Handy–Bessis bounds for the well 0.1x⁸ + 4x⁶ − 0.1x⁵

A particle on the whole line has H = ½p² + V, with V = 0.1x⁸ + 4x⁶ − 0.1x⁵ and ħ = m = 1. Bound the lowest level, E₀.

Bounds, including derived ones, are rounded outwards (lower ones down, upper ones up). Widths come from the printed numbers.

The lowest state has no node, so μₜ = ∫xᵗψ dx are the moments of a positive measure. For a test function h, (H − E)h = R with
  R = −0.5h″ + (0.1x⁸ + 4x⁶ − 0.1x⁵ − E)h.
At E = E₀, ∫Rψ dx = 0. Taking h = xᵗ gives
  0.1μₜ₊₈ + 4μₜ₊₆ − 0.1μₜ₊₅ − Eμₜ − 0.5t(t − 1)μₜ₋₂ = 0
With μ₀ = 1, in terms of E, μ₁, μ₂, μ₃, μ₅, μ₆ and μ₇,
  μ₈ = 10E + μ₅ − 40μ₆
  μ₉ = 10Eμ₁ + μ₆ − 40μ₇
  μ₁₀ = 10 − 400E + 10Eμ₂ − 40μ₅ + 1600μ₆ + μ₇
  μ₁₁ = 10E + 30μ₁ − 400Eμ₁ + 10Eμ₃ + μ₅ − 80μ₆ + 1600μ₇

Their Hankel matrix must be positive. For instance,
  μ₆μ₈ − μ₇² = 10Eμ₆ + μ₅μ₆ − 40μ₆² − μ₇² ≥ 0
Where that fails, some h has R > 0, which the integral above forbids at E₀. At E = 0.7,
  h = x⁴ − 4x² + 4.5
  h″ = 12x² − 8
  R = 0.1x¹² + 3.6x¹⁰ − 0.1x⁹ − 15.55x⁸ + 0.4x⁷ + 18x⁶ − 0.45x⁵ − 0.7x⁴ − 3.2x² + 0.85
R is positive, with minimum 0.17 at x ≈ 0.571. As h > 0 too, the local energy E + R/h exceeds E, and E₀ > 0.7 (Barta).
At E = 1.2,
  h = x⁶ − 10x⁴ + 31x² − 26
  h″ = 30x⁴ − 120x² + 62
  R = 0.1x¹⁴ + 3x¹² − 0.1x¹¹ − 36.9x¹⁰ + x⁹ + 121.4x⁸ − 3.1x⁷ − 105.2x⁶ + 2.6x⁵ − 3x⁴ + 22.8x² + 0.2
R is positive, with minimum 0.20 at x = 0. Here h changes sign at x ≈ ±1.16. Kept only where h < 0, so that hR < 0, the test function is a trial state of energy below E, so E₀ < 1.2.
The table has the best bounds found as more moments are used, each with an exactly checked h. Diagonalization guides the search for E. The interval's width is relative to the first excitation energy, E₁ − E₀ ≈ 2.70.

moments up to | matrix size | E₀ | width | seconds
x⁸ | 5 | ≥ −0.1 | — | 0.02
x¹⁰ | 6 | ≥ −0.1 | — | 0.02
x¹² | 7 | ≥ 0.80 | — | 0.02
x¹⁴ | 8 | [0.85, 1.16] | 0.11 | 0.03
x¹⁶ | 9 | [0.85, 0.998] | 0.055 | 0.05
x²⁰ | 11 | [0.956, 0.997] | 0.015 | 0.07
x²⁴ | 13 | [0.9662, 0.9694] | 0.0012 | 0.1
x²⁸ | 15 | [0.96736, 0.96792] | 2.1×10⁻⁴ | 0.2
x³² | 17 | [0.967800, 0.96791] | 4.1×10⁻⁵ | 0.2
x⁴⁰ | 21 | [0.9678212, 0.96782237] | 4.3×10⁻⁷ | 0.4

Any positive factor may multiply both the measure and the test function, which changes the recursion. With moments up to x¹⁴, and factors scaled to the diagonalized state's size:

factor | E₀ | width
exp(−0.6x²) | [0.920, 1.24] | 0.12
exp(−1.4x²) | [0.81, 1.05] | 0.089
exp(−4x²) | [0.81, 1.41] | 0.22
exp(−0.6x⁴) | [0.76, 1.05] | 0.11
exp(−1.5x⁴) | ≤ 1.21 | —
exp(−4x⁴) | ≤ 1.6 | —

With the factor exp(−1.4x²),
  R = −0.5h″ + 2.8xh′ + (0.1x⁸ + 4x⁶ − 0.1x⁵ − 3.92x² + 1.4 − E)h
  0.1μₜ₊₈ + 4μₜ₊₆ − 0.1μₜ₊₅ − 3.92μₜ₊₂ + [1.4(2t + 1) − E]μₜ − 0.5t(t − 1)μₜ₋₂ = 0
At E = 0.95,
  h = x⁸ − 2.6x⁶ − x⁴ + 0.04x³ + 2.75x² + 0.03x + 6.33
  h′ = 8x⁷ − 15.6x⁵ − 4x³ + 0.12x² + 5.5x + 0.03
  h″ = 56x⁶ − 78x⁴ − 12x² + 0.24x + 5.5
  R = 0.1x¹⁶ + 3.74x¹⁴ − 0.1x¹³ − 10.5x¹² + 0.264x¹¹ − 7.645x¹⁰ + 0.263x⁹ + 44.671x⁸ − 0.155x⁷ − 43.613x⁶ − 0.7898x⁵ + 16.57x⁴ + 0.2364x³ − 2.1761x² − 0.0225x + 0.0985
R is positive, with minimum 0.0052 at x ≈ 0.314. Also h > 0, so E₀ > 0.95.
At E = 1.1,
  h = x⁴ − 0.8x² − 1.9
  h′ = 4x³ − 1.6x
  h″ = 12x² − 1.6
  R = 0.1x¹² + 3.92x¹⁰ − 0.1x⁹ − 3.39x⁸ + 0.08x⁷ − 11.52x⁶ + 0.19x⁵ + 14.636x⁴ − 3.272x² + 0.23
R is positive, with minimum 0.024 at x ≈ −0.368. Here h changes sign at x ≈ ±1.35, so E₀ < 1.1.

moments up to | E₀ with this factor | width | seconds
x⁸ | ≥ −0.2 | — | 0.02
x¹⁰ | [0.71, 1.9] | 0.44 | 0.03
x¹² | [0.71, 1.08] | 0.14 | 0.04
x¹⁴ | [0.81, 1.05] | 0.089 | 0.03
x¹⁶ | [0.957, 1.05] | 0.034 | 0.05
x²⁰ | [0.957, 0.9693] | 0.0046 | 0.07
x²⁴ | [0.96751, 0.9690] | 5.5×10⁻⁴ | 0.1
x²⁸ | [0.96771, 0.96788] | 6.3×10⁻⁵ | 0.2
x³² | [0.967815, 0.967831] | 5.9×10⁻⁶ | 0.3
x⁴⁰ | [0.96782178, 0.96782206] | 1.0×10⁻⁷ | 0.5

E₀ is concave in the coefficient of x⁶ in V, with slope ⟨x⁶⟩. The same method gives E₀ ≥ 0.943353 at 3.6 and E₀ ≥ 0.990577 at 4.4. The chords to E₀ ≤ 0.96782206 at 4 put ⟨x⁶⟩ in [0.0568, 0.0612], and diagonalization gives 0.0589.

Perturbation theory about the oscillator 3.92x², whose lowest state is exp(−1.4x²), multiplies that state by 1 + h₁ + h₂ + …, with
  h₁ = (24000x + 915843x² + 22400x³ − 866250x⁴ + 18816x⁵ − 646800x⁶ − 11760x⁸)/2634240
Its partial sums, of the terms as rounded, compare with the best bounds on E₀ as follows.

order | energy term | sum | (sum − nearer bound)/(E₁ − E₀)
0 and 1 | ≈ 1.0523 | 1.0523 | 0.031
2 | ≈ −0.3591 | 0.6932 | −0.10
3 | ≈ 2.6372 | 3.3304 | 0.88
4 | ≈ −37.2518 | −33.9214 | −13

Let E* be the lowest level for V = 0.1x⁸ + 2x⁶ − 0.1x⁵. With test functions exp(−1.4x²) h,
  R = −0.5h″ + 2.8xh′ + (0.1x⁸ + 2x⁶ − 0.1x⁵ − 3.92x² + 1.4 − E)h
  0.1μₜ₊₈ + 2μₜ₊₆ − 0.1μₜ₊₅ − 3.92μₜ₊₂ + [1.4(2t + 1) − E]μₜ − 0.5t(t − 1)μₜ₋₂ = 0
  μ₈ = −14 + 10E + 39.2μ₂ + μ₅ − 20μ₆
  μ₉ = −42μ₁ + 10Eμ₁ + 39.2μ₃ + μ₆ − 20μ₇
  μ₁₀ = 290 − 200E − 854μ₂ + 10Eμ₂ + 39.2μ₄ − 20μ₅ + 400μ₆ + μ₇
At E = 0.6,
  h = x² + 1.4
  h′ = 2x
  h″ = 2
  R = 0.1x¹⁰ + 2.14x⁸ − 0.1x⁷ + 2.8x⁶ − 0.14x⁵ − 3.92x⁴ + 0.912x² + 0.12
R is positive, with minimum 0.049 at x ≈ 0.706. Also h > 0, so E* > 0.6.
At E = 1,
  h = x⁴ − 1.3x² − 2.6
  h′ = 4x³ − 2.6x
  h″ = 12x² − 2.6
  R = 0.1x¹² + 1.87x¹⁰ − 0.1x⁹ − 2.86x⁸ + 0.13x⁷ − 9.12x⁶ + 0.26x⁵ + 16.696x⁴ − 3.608x² + 0.26
R is positive, with minimum 0.050 at x ≈ −0.349. Here h changes sign at x ≈ ±1.55, so E* < 1.
Moments up to x⁴⁰ put E* in [0.81955485, 0.81955502], and E* − E₀ in [−0.14826721, −0.14826676].